An electron in a hexagonal nanocrystal with 19 facets

In nm, the crystal is cut out by x ≤ 4, z ≤ 5, x − z ≤ 6 and x + z ≤ 6, with their images under rotations by 60° about z. Bound the lowest eigenvalue λ of the continuum −∇² with hard walls, and the confinement energy 38.1λ/m meV for an effective mass of m = 0.2 electron masses.

Bounds are rounded outwards (lower ones down, upper ones up). Gaps, percentages and energies in meV come from the printed bounds.

facet | copies | corners | area | distance from (0, 0, 0) | copies×area/distance
x = 4 | 6 | (4, −4√3/3, −2), (4, 4√3/3, −2), (4, 4√3/3, 2), (4, −4√3/3, 2) | 32√3/3 | 4 | 16√3
z = 5 | 1 | (−1, −√3/3, 5), (0, −2√3/3, 5), (1, −√3/3, 5), (1, √3/3, 5), (0, 2√3/3, 5), (−1, √3/3, 5) | 2√3 | 5 | 2√3/5
x − z = 6 | 6 | (0, 0, −6), (4, 4√3/3, −2), (4, −4√3/3, −2) | 16√6/3 | 3√2 | 32√3/3
x + z = 6 | 6 | (4, −4√3/3, 2), (4, 4√3/3, 2), (1, √3/3, 5), (1, −√3/3, 5) | 5√6 | 3√2 | 10√3

The volume is 256√3/3 + 10√3/3 + 64√3 + 60√3 = 638√3/3, and a ball of that volume has a lower level (Faber–Krahn), so λ ≥ 0.4990. A trial state that is constant on scaled copies of the surface gives λ ≤ π²Σ(area/distance)/(3×volume) ≈ π²×64.201/(3×368.35), at most 0.5735.

The section at height z has the area S = 72√3 + 24√3 z + 2√3 z² for −6 ≤ z ≤ −2, 32√3 for −2 ≤ z ≤ 2 and 72√3 − 24√3 z + 2√3 z² for 2 ≤ z ≤ 5. By Faber–Krahn in the plane it costs at least V = (2.4048255…)²π/S, so the lowest level of −f″ + Vf is a lower bound. With each slab's least V, integrate −f″ + Vf = 0.461f downwards from f(5) = 0:

down to z | largest S | V ≥ | −f′/f
4.5 | 7.794 | 2.33 | 2.30
4 | 13.86 | 1.31 | 1.30
3.5 | 21.65 | 0.839 | 0.910
3 | 31.18 | 0.582 | 0.669
2.5 | 42.44 | 0.428 | 0.488
2 | 55.43 | 0.327 | 0.337
1.5 | 55.43 | 0.327 | 0.230
1 | 55.43 | 0.327 | 0.146
0.5 | 55.43 | 0.327 | 0.072
0 | 55.43 | 0.327 | 0.0045
−0.5 | 55.43 | 0.327 | −0.063
−1 | 55.43 | 0.327 | −0.135
−1.5 | 55.43 | 0.327 | −0.218
−2 | 55.43 | 0.327 | −0.321
−2.5 | 55.43 | 0.327 | −0.464
−3 | 42.44 | 0.428 | −0.626
−3.5 | 31.18 | 0.582 | −0.820
−4 | 21.65 | 0.839 | −1.06
−4.5 | 13.86 | 1.31 | −1.31
−5 | 7.794 | 2.33 | −1.15
−5.5 | 3.464 | 5.24 | 1.03
−6 | 0.8660 | 20.9 | 4.46

With no node, λ ≥ 0.461. Among states even under x → −x and y → −y, Liu's Crouzeix–Raviart bound (12037 faces) puts the first two levels above 0.479 and 0.872. Given the second, Lehmann–Goerisch turns each Ritz upper bound into a lower one, here with polynomials on 40 tetrahedra:

degree | functions | lower | upper | gap/upper | time
2 | 45 | 0.487 | 0.538 | 9.5% | 20 ms
3 | 160 | 0.5150 | 0.5169 | 0.37% | 40 ms
4 | 390 | 0.51590 | 0.51642 | 0.10% | 70 ms
6 | 1355 | 0.516191 | 0.516268 | 0.015% | 0.3 s

With 0.516191 ≤ λ ≤ 0.516268, the energy is 98.334 to 98.350 meV, of which Faber–Krahn proves 97% and the slices 89%. The lowest level that is odd under x → −x lies in [1.0765, 1.0796], by the same method, so it is 106.72 to 107.33 meV higher.